Closed-walk bounds for the Γ-matrix Kitaev model on a five-coordinated tetragonal net, K = (2, 3, 3)

Spins 3/2, each with five anticommuting Hermitian matrices Γ that square to 1, sit on an infinite five-coordinated tetragonal net. Its 3D cell has eight sites (A1 to A8), and A4(1,0,0) is A4 shifted by (1,0,0) cells. Each cell's 20 bonds form three symmetry classes:
class 1, K₁ = 2: A1–A4, A1–A4(1,0,0), A2–A7, A2–A7(0,−1,0), A3–A5, A3–A5(−1,0,0), A6–A8, A6–A8(0,1,0) (making chains)
class 2, K₂ = 3: A1–A2, A1–A2(0,0,−1), A3–A6, A3–A6(−1,1,−1), A4–A8, A4–A8(0,1,−1), A5–A7, A5–A7(−1,0,−1) (making chains)
class 3, K₃ = 3: A1–A3, A2–A6(0,1,0), A4–A5(−1,−1,0), A7–A8(1,2,0) (making dimers)
A site uses a different Γ for each of its bonds in H = Σ K ΓᵢΓⱼ. Bound the ground-state energy per site, e, without assuming a flux sector.

Bounds are rounded outwards (lower ones down, upper ones up). Gaps come from the printed bounds.

Kitaev's mapping turns H into free Majorana fermions with conserved bond signs uᵢⱼ = −uⱼᵢ = ±1. For the best signs, e = −⟨|ε|⟩/2, averaged over the eigenvalues ε of Mᵢⱼ = iKuᵢⱼ. Row sums show |ε| ≤ 13. The moments μₙ = ⟨εⁿ⟩ count closed walks, and odd loops cancel against their reverses. Let w₁, w₂ be the mean product of iu around these loops, from −1 (π flux) to 1:
w₁: A1–A2–A7(0,−1,0)–A2(0,−1,0)–A6–A3, eight hexagons a cell
w₂: A1–A3–A5–A3(1,0,0)–A1(1,0,0)–A4(1,0,0), four hexagons a cell
With ΣK² = 35 at A1,
  μ₂ = 35
  μ₄ = 2175
  μ₆ = 161255 + 3888w₁ + 864w₂
  μ₈ = 13074175 + 860544w₁ + 202752w₂ + 510624v
where −1 ≤ v ≤ 1 averages the 132 further loops a cell that 8 steps can trace.

Cauchy–Schwarz gives e ≥ −√μ₂/2 ≥ −2.9581. An even polynomial that touches t = |ε| from above at 4 and 9 uses more:
  265680 + 26365t² − 230t⁴ + t⁶ − 158184t = (t − 4)²(t − 9)²(205 + 26t + t²) ≥ 0.
Averaging gives 158184⟨|ε|⟩ ≤ 849460 + 3888w₁ + 864w₂, which is at most 854212, at w₁ = 1 and w₂ = 1. So e ≥ −213553/79092 > −2.7001.

For a trial sector, take u = 1 along each bond as listed, but −1 on A1–A4(1,0,0), A2–A7, A3–A5, A6–A8, A1–A3, A1(0,0,1)–A4(0,0,1), A3(0,0,1)–A5(0,0,1), A1(0,0,1)–A2 and A5(0,0,1)–A7(0,0,1), repeated by (1,0,0), (1,−1,2) and (0,1,0). Then w₁ = 1 and w₂ = 1, and this sector has μ₄ = 2175 and μ₆ = 166007. Hölder's inequality gives e ≤ −√(μ₂³/μ₄)/2 ≤ −2.2199, and polynomials under |ε| of degree 8 and 32 give −2.4640 and −2.6008. An uncertified band sum is −2.6122.

Any even polynomial above |ε| on [0, 13] bounds e from below once every loop is given its worst flux. A linear program picks one of each degree, and Sturm's theorem checks it. The last two columns describe the uncertified optimum, and like the gap they use the loop relations.
degree | loop types | e ≥ | with loop relations | relative gap to −2.6008 | touches at t | w₁, w₂
2 | 0 | −2.9581 | −2.9581 | 14% | 5.9 | –
4 | 0 | −2.8355 | −2.8355 | 9.0% | 5.3, 13.0 | –
6 | 2 | −2.6990 | −2.6990 | 3.8% | 3.8, 9.0 | 1, 1
8 | 20 | −2.6913 | −2.6863 | 3.3% | 3.6, 8.7, 13.0 | 1, 1
10 | 138 | −2.6863 | −2.6530 | 2.0% | 2.9, 7.0, 9.8 | 0.87, 0.73
The 1460 loop relations at degree 10 are among the linear inequalities that follow when two loops' signs fix that of a third.

The best lower bound is the table's entry for degree 10 with loop relations, from a separate polynomial that isn't printed. So −2.6530 ≤ e ≤ −2.6008. The 0.0522 between the bounds is too wide for this energy argument to fix the sign of w₁ or w₂.